TE gap above band 4 of a centred rectangular photonic crystal of round holes, with plane group c2mm

Light in the plane of an infinite crystal obeys −∇·(∇H/ε) = (2πν)² H, for the field perpendicular to the plane, where ν is 1 over the vacuum wavelength. The cell is spanned by perpendicular vectors of lengths 1 and 0.8, with the extra translation (1/2, 1/2). With centres in fractional coordinates, ε = 1 in discs of radius 0.18 centred at (0.2, 0) and (0.3, 1/2); and ε = 16 elsewhere. Bound max ν₄(k) and min ν₅(k) over the Brillouin zone.

Bounds, including that on |k|, are rounded outwards (lower ones down, upper ones up). So are the percentages that bound gap/midgap, which come from the printed bounds on ν.

Wave vectors are listed in the reciprocal basis, so exp(2πi G·r) is periodic for integers G = (h, j) with h + j even, and |G|² = h² + 1.5625j². The discs fill f = 4×π×0.18²/0.8 ≈ 0.5089 of the cell. So 1/ε has mean 0.5396 and Fourier coefficients (15/16) × f F S, where F = 2J₁(x)/x at x = 2π|G| × radius, and S is the mean of exp(−2πi G·r) over the centres. These are the first few, with each entry calculated from unrounded values:

G | G² | x | F | S | coefficient
(1, 1) | 2.5625 | 1.81 | 0.643 | 0.309 | 0.0947
(2, 0) | 4 | 2.26 | 0.483 | −0.809 | −0.1865
(0, 2) | 6.25 | 2.83 | 0.283 | 1 | 0.1352
(2, 2) | 10.25 | 3.62 | 0.048 | −0.809 | −0.0185
(3, 1) | 10.5625 | 3.68 | 0.035 | −0.809 | −0.0134
(1, 3) | 15.0625 | 4.39 | −0.091 | 0.309 | −0.0134
(4, 0) | 16 | 4.52 | −0.105 | 0.309 | −0.0155

Write [g] for a function's matrix in the kept plane waves. Ritz's method, with [1/ε], gives upper bounds. By Cauchy–Schwarz, multiplication by a positive g is at least the operator that is [1/g]⁻¹ on those waves and 0 on the rest. Apply that to g = 1/ε − 1/c, with a constant c > 16. The omitted waves then decouple and see ε = c. So replacing [1/ε] by 1/c + [1/g]⁻¹ gives lower bounds, so long as each omitted wave has |k + G|² ≥ cν².

Symmetry and time reversal leave 1/4 of the zone, a quadrilateral with corners Γ = (0, 0), (1, 0), (1, 9/50) and (0, 41/50). There |k| ≤ 1.025, so c = (least omitted |G| − 1.025)²/0.87², rounded down, serves up to ν = 0.87. The usual inverse rule, [ε]⁻¹, is the limit c → ∞, which has no such guarantee. Where a coarse search puts the edges:

waves | next G² | c | ν₄ at about (0, 0.410) | ν₅ at about (0.250, 0.455) | ν₅ by the inverse rule | time
21 | 16 | 11.6 | ≤ 0.961, no lower bound | ≤ 1.122, no lower bound | 0.749 | 2 ms
59 | 48.0625 | 46.1 | [0.621, 0.709] | [0.743, 0.852] | 0.756 | 5 ms
199 | 160.0625 | 178 | [0.630, 0.668] | [0.755, 0.803] | 0.757 | 32 ms
593 | 478.0625 | 573 | [0.631, 0.651] | [0.758, 0.784] | 0.759 | 0.4 s

With 593 waves, the symmetry points and corners have:

k | vacuum ν² | ν₄ | ν₅
Γ | 0, 41/16 (×4) | [0.578, 0.606] | [0.782, 0.805]
(1/2, 1/2) | 0.64 (×2), 2.64 (×2), 3.77 (×2) | [0.613, 0.633] | [0.758, 0.784]
(1, 0) | 1 (×2), 25/16 (×2), 89/16 (×4) | [0.568, 0.590] | [0.814, 0.839]
(1, 9/50) | 1.05 (×3), 2.18, 5.05 (×2) | [0.588, 0.610] | [0.798, 0.823]

The quadratic form is convex in k. So on a triangle, the top Ritz value in the centre's four lowest states is greatest at a corner, and bounds ν₄ from above. Five triangles give ν₄ ≤ 0.805:

corners | its ν there
Γ, (1/2, 9/100), (1/2, 1/2) | 0.737, 0.653, 0.675
Γ, (1/2, 1/2), (0, 41/50) | 0.795, 0.678, 0.729
Γ, (1, 0), (1/2, 9/100) | 0.805, 0.629, 0.615
(1/2, 9/100), (1, 0), (1, 9/50) | 0.662, 0.592, 0.614
(1/2, 9/100), (1, 9/50), (1/2, 1/2) | 0.640, 0.635, 0.689

For ν₅, take the lower-bound form, replace it by its tangent in k at the centre, and add a large penalty, of rank four, on its own four lowest states there. The least eigenvalue is then at most ν₅², and concave in k, so it's least at a corner. Five triangles give ν₅ ≥ 0.712:

corners | its ν there
Γ, (1/2, 9/100), (1/2, 1/2) | 0.751, 0.773, 0.726
Γ, (1/2, 1/2), (0, 41/50) | 0.727, 0.752, 0.731
Γ, (1, 0), (1/2, 9/100) | 0.712, 0.789, 0.783
(1/2, 9/100), (1, 0), (1, 9/50) | 0.767, 0.810, 0.794
(1/2, 9/100), (1, 9/50), (1/2, 1/2) | 0.776, 0.788, 0.727

Now bisect the worst cell repeatedly, each half keeping its parent's bound if that is better.

triangles | max ν₄ ≤ | min ν₅ ≥ | gap/midgap ≥ | time
2 + 2 | 0.897 | 0.633 | not proved | 0.4 s
5 + 5 | 0.805 | 0.712 | not proved | 1.2 s
20 + 20 | 0.662 | 0.753 | 12.8% | 7.4 s
80 + 80 | 0.653 | 0.757 | 14.7% | 32 s

So 0.653 < ν < 0.757 has no TE mode. Conversely ν₄ ≥ 0.631 at about (0, 0.410) and ν₅ ≤ 0.784 at (1/2, 1/2), which encloses both edges and limits the ratio to 21.7%. Before rounding, the cutoff's uncertainty in those two levels makes up 95% of the enclosures' combined width. The Ritz states of ν₄ at (1/16, 23/40) and ν₅ at (1/2, 1/2) hold 93% and 89% of their electric energy where ε = 16.

With 295 waves and other sizes:

radius | max ν₄ | min ν₅
0.15 | [0.568, 0.588] | [0.663, 0.691]
0.17 | [0.601, 0.632] | [0.722, 0.756]
0.19 | [0.630, 0.807] | [0.793, 0.837]